Delsarte–Yudin bounds for 121 axes on ℝP¹⁰ with the exponential repulsion exp(−2r)

N = 121 undirected axes in ℝ¹¹ act as classical particles. Two at an angle θ have the distance r = sin θ. The energy E sums exp(−2r) over all 7260 pairs, and E₀ is its minimum.

Bounds are rounded outwards (lower ones down, upper ones up). Gaps come from the printed bounds.

Write exp(−2r) as f(t), with t = cos²θ. The zonal polynomials of ℝP¹⁰ are P₁ = (11t − 1)/10, P₂ = (65t² − 26t + 1)/40, P₃ = (323t³ − 255t² + 45t − 1)/112, P₄ = (7429t⁴ − 9044t³ + 3230t² − 340t + 5)/1280, … By the addition theorem, each structure factor S_k = 1 + (2/121) Σ_pairs P_k(t) is a sum of squares. For h = Σ c_k P_k,
E = 7320.5 c₀ − 60.5 h(1) + Σ_pairs (f − h) + 60.5 Σ_(k≥1) c_k S_k,
so E₀ ≥ 7320.5 c₀ − 60.5 h(1) if h ≤ f and c₁, c₂, … ≥ 0.

Where should h touch f? The uniform moments are ⟨t^j⟩ = 1/11, 3/143, 1/143, … If S₁ to S_m vanished, a particle's 120 partners would have Σ t^j = 121⟨t^j⟩ − 1 = 10, 20/13, −2/13, … up to j = m. Rule m, the Gauss or Radau quadrature for these sums, puts w partners at each root t of a polynomial. As f's derivatives are nonnegative, its Hermite interpolant there is an h ≤ f. Each has c_k ≥ 0, and proves E₀ ≥ 60.5 Σ w f. The last column is the rule's own 1 + Σ w P_(m+1)(t), which no real configuration can make negative. All entries are calculated from the unrounded t and w.
m | polynomial | t (w) | f(t) | lower bound | S_(m+1)
1 | 12t − 1 | 1/12 (120) | 0.1474 | 1069.85 | −1.1
2 | t(13t − 2) | 0 (55), 2/13 (65) | 0.1353, 0.1589 | 1075.044 | 1.1
At m = 3, 65t² + 26t − 3 has a root outside (0, 1). Rule 2 has S₄ = 1.2, S₅ = 0.75, S₆ = 1.2, S₇ = 0.93, S₈ = 1.0, and nothing negative up to k = 14, so by duality those degrees add nothing.

For an explicit h of degree 2, round the nodes to 0, 0.15, 0.15 (doubled where h is tangent). Calculated unrounded and shown to 7 decimals, f's divided differences are
order 0: 0.1353353, 0.1581978, 0.1581978
order 1: 0.152417, 0.1715896
order 2: 0.1278174
h = 0.1353353 + 0.152417t + 0.1278174t(t − 0.15)
= 0.1353353 + 0.1332444t + 0.1278174t²
= 0.1501299 + 0.1676104 P₁ + 0.0786569 P₂.
Here f − h = t(t − 0.15)² f⁽³⁾(ξ)/6 ≥ 0, h(1) = 0.396397 and E₀ ≥ 1075.04.

The best of 129 numerical descents has, numerically, 121 inequivalent sites, with t from 0 to 0.274. Its verified energy gives 1075.044 ≤ E₀ ≤ 1075.268. Random positions average 1092.93, so the correlation energy (the amount that the upper bound saves) is 17.66. Relative to the correlation energy, the gap is 31% at degree 1 and 1.3% at 2.

Of the remaining gap of 0.224, Σ (f − h) supplies 95.7% (all shares are uncertified, and from unrounded values). Here the trial's pairs are assigned to the relaxed optimum's nearest shell in t:
r | partners, relaxed | partners, trial | share of gap
0.920 | 65.0 | 55.12 | 53.2%
1.000 | 55.0 | 64.88 | 42.5%
The S_k supply 4.3%. Forbidding P_k at degree 2 adds the last column to the relative gap. A 0 means zero within the solvers' tolerance.
k | c_k | relaxed S_k | trial S_k | share of gap | loss
1 | 0.168 | 0 | 8.7×10⁻⁶ | under 0.1% | 524%
2 | 0.0792 | 0 | 0.0020 | 4.3% | 29%

No slack term can exceed the gap, so a ground state has every r ≥ 0.25 (by interval bounds on the last f − h; the trial's least is 0.852) and S₁ ≤ 0.224/(60.5c₁) ≤ 0.023.